Weighted clusters for the transverse-field Ising antiferromagnet on an eight-coordinated cubic net, J = (0.2, 1), h = 1

Spins 1/2 with Pauli matrices X, Y, Z sit on an infinite eight-coordinated cubic net. Its 3D cell has six sites (A1 to A6), and A4(−1,0,0) is A4 shifted by (−1,0,0) cells. Each cell's 24 bonds form two symmetry classes:
class 1, J₁ = 0.2: A1–A2, A1–A4(−1,0,0), A1–A5, A1–A6, A2–A3(0,−1,0), A2–A4(1,0,0), A2–A5, A3–A4(1,1,0), A3–A5(0,−1,0), A3–A6(0,−1,−2), A4–A6(1,0,0), A5–A6(0,0,−2) (making separate nets)
class 2, J₂ = 1: A1–A2(−1,0,0), A1–A4, A1–A5(0,0,1), A1–A6(0,0,−1), A2–A3, A2–A4, A2–A5(0,−1,0), A3–A4(0,0,−1), A3–A5, A3–A6(1,0,−1), A4–A6(0,−1,−1), A5–A6(0,0,−1) (making a connected net)
H = Σ J ZᵢZⱼ − h Σ Xᵢ counts each bond once, with h = 1. Bound the ground-state energy per site, e.

Bounds are rounded outwards (lower ones down, upper ones up). Gaps and percentages come from the printed numbers.

Let z₁, z₂ be the means of ⟨ZZ⟩ over each class and x that of ⟨X⟩ over the sites. Then e = 0.4 z₁ + 2z₂ − x. A site's X term anticommutes with its half of its bonds, of norm 2.4. Their squares add, so e ≥ −√(1² + 2.4²) ≥ −2.6000.

Any state bounds e from above. These repeat a unit along the given cell vectors, perhaps with commuting or disjoint gates on top, so that interval arithmetic can evaluate them on the infinite lattice.
optimized unit | repeated by | e ≤
twelve unentangled spins | (1,1,0) (1,0,1) (0,1,1) | −1.7562
twelve spins with 48 commuting gates exp(−iθSᶻSᶻ), one a bond, in local axes | (1,1,0) (1,0,1) (0,1,1) | −1.7584
one 14-site and one 10-site cluster | (2,2,0) (1,0,1) (0,1,1) | −1.7576
two 12-site clusters joined by six 4-site gates | (1,2,1) (1,0,1) (1,0,−1) | −1.7585

For Anderson's cluster bound, spread one cell's total couplings, 2.4 for z₁, 12 for z₂ and −6 for x, over the matching terms in a cluster, to make an operator W. Averaged over its symmetry copies, ⟨W⟩ = 6e in the ground state, so e ≥ λ/6 for its lowest eigenvalue λ. The weights can be tuned, and other terms added with weights that cancel over equivalent places, since neither changes that average. These are six of 50 clusters tried with tuned weights, each the best trade-off of bound and simplicity in its size range, except IV, picked as a weaker contrast:
I, A1 with four of its eight neighbours: A1, A4, A2(−1,0,0), A5(0,0,1), A6(0,0,−1)
II, A1 with four of its eight neighbours and two further sites: A1, A4, A2(−1,0,0), A5(0,0,1), A6(0,0,−1), A3(−1,0,0), A3(0,0,1)
III, A1 with its eight neighbours: A1, A4, A2(−1,0,0), A5(0,0,1), A6(0,0,−1), A2, A5, A6, A4(−1,0,0)
IV, a class-1 triangle with six of its 15 neighbours: A1, A2, A5, A1(1,0,0), A1(0,0,−1), A2(−1,0,0), A2(0,1,0), A5(0,−1,0), A5(0,0,1)
V, A1 with its eight neighbours and two further sites: A1, A4, A2(−1,0,0), A5(0,0,1), A6(0,0,−1), A3(−1,0,0), A3(0,0,1), A2, A5, A6, A4(−1,0,0)
VI, A1 with four of its eight neighbours and eight further sites: A1, A4, A2(−1,0,0), A5(0,0,1), A6(0,0,−1), A3(−1,0,0), A3(0,0,1), A3(−1,−1,0), A3(0,1,1), A4(0,1,0), A2(0,1,1), A5(−1,−1,0), A6(0,−1,−1)

The table has certified lower bounds on e, with the number of free weights in brackets. The gap is from a row's best bound to the best trial state's energy, relative to that energy's magnitude, 1.7585.
cluster | sites | bonds by class | equal weights | tuned weights | added pair terms | added three-site terms | gap | seconds
I | 5 | 2+4 | −1.8609 | −1.7644 (1) | none free | none free | 0.34% | <0.1
II | 7 | 2+8 | −1.8042 | −1.7612 (3) | −1.7603 (8) | −1.7600 (20) | 0.085% | 0.4
III | 9 | 8+8 | −1.8354 | −1.7605 (5) | −1.7595 (11) | −1.7593 (34) | 0.045% | 4
IV | 9 | 3+6 | −2.2916 | −2.2719 (1) | none free | none free | 29% | 0.2
V | 11 | 8+12 | −1.8577 | −1.7600 (7) | −1.7590 (24) | −1.7589 (101) | 0.023% | 48
VI | 13 | 10+16 | −1.7820 | −1.7597 (9) | −1.7592 (34) | not run | 0.040% | 18
On V, tuned weights close 98% of the gap from −1.8577, added pair terms 1.0% and added three-site terms 0.10%. The 7 sites of II beat the 9 of IV by 0.5119.

Number the sites of I from 1 to 5. Each row's terms share its weight evenly.
for | terms | equal weight | mean in a ground state of that W | tuned weight
z₁ | 2–3, 4–5 | 2.4 | 0.657 | 2.4
z₂ | 1–2, 1–3, 1–4, 1–5 | 12 | −0.812 | 12
x | 1 | −1.2 | 0.198 | −4
x | 2, 3, 4, 5 | −4.8 | 0.576 | −2
Equal weights let x be 0.198 on site 1 but 0.576 on the equivalent site 2. Tuning gives these two terms the weights −4.0 and −0.50, and both means become 0.348 in a mixture of the tuned W's lowest states. With these rounded weights, interval Cholesky factorization proves W ≥ −10.5861, so e ≥ −1.7644.

The best lower bound is the table's entry for V with added three-site terms, whose certificate isn't printed. So −1.7589 ≤ e ≤ −1.7585. Diagonalizing 12 sites with periods (1,1,0) (1,0,1) (0,1,1) gives an uncertified −1.7586.

Retuning cluster V, without added terms, at other values of h gives these bounds, beside its uncertified means:
h | e ≥ | z₁ | z₂ | x
0.25 | −1.6098 | 0.99 | −0.99 | 0.08
0.5 | −1.6393 | 0.97 | −0.98 | 0.16
0.75 | −1.6890 | 0.94 | −0.94 | 0.24
1.25 | −1.8539 | 0.81 | −0.82 | 0.43
1.5 | −1.9749 | 0.66 | −0.71 | 0.55
2 | −2.3147 | 0.24 | −0.41 | 0.79
Used as a trial state at another h, the original ground state has energy e + (−x)(h − 1), which can't be below that row's bound. Since e ≤ −1.7585, h = 1.25 gives x ≤ (−1.8539 + 1.7585)/(−0.25) ≤ 0.382 and h = 0.75 gives x ≥ (−1.6890 + 1.7585)/0.25 ≥ 0.278.